Casimir inequalities for a spin-(2, ½, 1, ½, ½, ½) Heisenberg strip with six sites, one triangle and two pendant spins per cell

Each cell n ∈ ℤ has spins aₙ, bₙ, cₙ, dₙ, fₙ and gₙ of lengths 2, ½, 1, ½, ½ and ½ (ħ = 1), and

H = Σₙ [aₙ·bₙ + bₙ·cₙ + aₙ·cₙ + cₙ·fₙ + fₙ·aₙ₊₁ + dₙ·fₙ + fₙ·gₙ].

Bound the ground-state energy per cell, e, in exact rationals by adding angular momenta.

Bounds and percentage ranges are rounded outwards (lower ends down, upper ends up), but a fraction's decimal after ≈ is rounded to the nearest. The gap and percentages come from the printed bounds.

Averaged over n, let x = ⟨aₙ·bₙ⟩, y = ⟨bₙ·cₙ⟩, z = ⟨aₙ·cₙ⟩, u = ⟨cₙ·fₙ⟩, v = ⟨fₙ·aₙ₊₁⟩ and w = ⟨dₙ·fₙ + fₙ·gₙ⟩/2, so that e = x + y + z + u + v + 2w. A block here is two groups of spins, with one coupling inside each and one between them. The pairs in a group of total length A add up to [A(A + 1) − Σs(s + 1)]/2, and groups of lengths A ≥ B have a scalar product in [−B(A + 1), AB]. A block's lowest level, averaged over its images under the lattice's symmetries, is a linear inequality on the means, and a linear program combines these.

Single bonds give x ≥ −3/2, y ≥ −1, z ≥ −3, u ≥ −1, v ≥ −3/2 and w ≥ −3/4, so e ≥ −3/2 − 1 − 3 − 1 − 3/2 − 3/2 = −19/2 = −9.5.

Blocks of three spins:
- With a₁ + c₁ of length 1, 2 or 3, 4 b₁·(a₁ + c₁) + a₁·c₁ is at least −4 − 3 = −7, −6 − 1 = −7 or −8 + 2 = −6, so 4x + 4y + z ≥ −7 (the last optimum had −13).
- c₁·(a₁ + f₁) ≥ −1×(5/2 + 1), so z + u ≥ −7/2 (was −4).
- f₁·(c₁ + d₁) ≥ −½×(3/2 + 1), so u + w ≥ −5/4 (was −7/4).
- f₁·(g₁ + a₂) ≥ −½×(5/2 + 1), so v + w ≥ −7/4 (was −9/4).
- f₁·(d₁ + g₁) ≥ −½×(1 + 1), so w ≥ −1/2 (was −3/4).
Then e = (1/4)(4x + 4y + z) + (3/4)(z + u) + (1/4)(u + w) + (v + w) + (3/4)w ≥ −7/4 − 21/8 − 5/16 − 7/4 − 3/8 = −109/16 = −6.8125. An optimal point is x = −11/8, y = 5/16, z = −11/4, u = −3/4, v = −5/4, w = −1/2.

Blocks of four spins:
- f₁·(c₁ + d₁ + a₂) ≥ −½×(7/2 + 1), so u + v + w ≥ −9/4 (was −5/2).
- f₁·(c₁ + d₁ + g₁) ≥ −½×(2 + 1), so u + 2w ≥ −3/2 (was −7/4).
- f₁·(d₁ + g₁ + a₂) ≥ −½×(3 + 1), so v + 2w ≥ −2 (was −9/4).
Then e = (1/4)(4x + 4y + z) + (3/4)(z + u) + (1/6)(u + v + w) + (1/12)(u + 2w) + (5/6)(v + 2w) ≥ −7/4 − 21/8 − 3/8 − 1/8 − 5/3 = −157/24 ≈ −6.5417. An optimal point is x = −3/2, y = 11/24, z = −17/6, u = −2/3, v = −7/6, w = −5/12.

Blocks of five spins:
- f₁·(c₁ + d₁ + g₁ + a₂) ≥ −½×(4 + 1), so u + v + 2w ≥ −5/2 (was −8/3).
Then e = (1/4)(4x + 4y + z) + (3/4)(z + u) + (1/4)(u + v + 2w) + (3/4)(v + 2w) ≥ −7/4 − 21/8 − 5/8 − 3/2 = −13/2 = −6.5. An optimal point is x = −3/2, y = 1/2, z = −3, u = −1/2, v = −1, w = −1/2. Such blocks of six gain nothing in x, y, z, u, v and w alone.

All two-group blocks of up to six among seven consecutive spins (ordered a₁, b₁, c₁, d₁, f₁, g₁, a₂, …), with 28 unknowns, stay at −13/2.

From above, take products of blocks in which two groups at full length are coupled to their least total spin. The projection theorem gives the moments, and a bond between blocks has their product. Periods of 1 and 2 cells were searched.
- Single spins, repeated every two cells: point a₁, f₁, b₂, c₂, d₂, g₂ up and b₁, c₁, d₁, g₁, a₂, f₂ down. Then x = −1, y = 1/2, z = −2, u = −1/2, v = −1 and w = −1/4, so e ≤ −9/2 = −4.5.
- Pairs, repeated every two cells: couple a₁ with c₁ to total spin 1, pointing up, so that ⟨a₁·c₁⟩ = −3, ⟨aᶻ₁⟩ = 3/2 and ⟨cᶻ₁⟩ = −1/2; likewise a₂ with c₂, pointing down; point f₁, b₂, d₂, g₂ up and b₁, d₁, g₁, f₂ down. Then x = −3/4, y = 1/4, z = −3, u = −1/4, v = −3/4 and w = −1/4, so e ≤ −5.
- Up to five spins, repeated every two cells: couple g₁ + a₂ (spin 5/2) with f₁ + b₂ + c₂ (spin 2) to total spin ½, pointing down, so that, for example, ⟨f₁·g₁⟩ = −7/20, ⟨g₁·c₂⟩ = −7/10, ⟨f₁·a₂⟩ = −7/5, ⟨a₂·c₂⟩ = −14/5, ⟨gᶻ₁⟩ = −7/30, ⟨aᶻ₂⟩ = −14/15, ⟨fᶻ₁⟩ = 1/6 and ⟨cᶻ₂⟩ = 1/3; likewise g₂ + a₃ with f₂ + b₃ + c₃, pointing up; point d₂ up and d₁ down. Then x = −7/5, y = 1/2, z = −14/5, u = −1/18, v = −7/5 and w = (−2×1/12 − 2×7/20)/4 = −13/60, so e ≤ −503/90 ≈ −5.5889.

Numerically, locally translation-invariant density matrices on 9 spins certify e ≥ −6.190 (2 s for the best cluster tried), and a matrix-product state of bond dimension 32 certifies e ≤ −6.124 (2 s). The gap between the rational bounds −13/2 and −503/90 is 0.911, about 15% of |e| ≈ 6.124. By the numerical bounds, the rational lower bound's own error is 34 to 42% of that gap.

The matrix-product state has x = −1.482, y = 0.487, z = −2.858, u = −0.438, v = −1.173 and w = −0.330 (uncertified). Its excess over −13/2 is the sum of each inequality's slack times its multiplier:

inequality | slack | multiplier | product
4x + 4y + z ≥ −7 | 0.162 | 1/4 | 0.041
z + u ≥ −7/2 | 0.204 | 3/4 | 0.153
u + v + 2w ≥ −5/2 | 0.229 | 1/4 | 0.057
v + 2w ≥ −2 | 0.167 | 3/4 | 0.125

These products, from the rounded means, add up to 0.376.

With coupling J on the w bonds, e = x + y + z + u + v + 2Jw. Other blocks then matter too:
- f₁·(c₁ + a₂) ≥ −½×(3 + 1), so u + v ≥ −2.

J | optimal x, y, z, u, v, w | e ≥
0 to 1 | −3/2, 1/2, −3, −1/2, −3/2, −1/4 | −6 − (1/2)J
1 to 4 | −3/2, 1/2, −3, −1/2, −1, −1/2 | −11/2 − J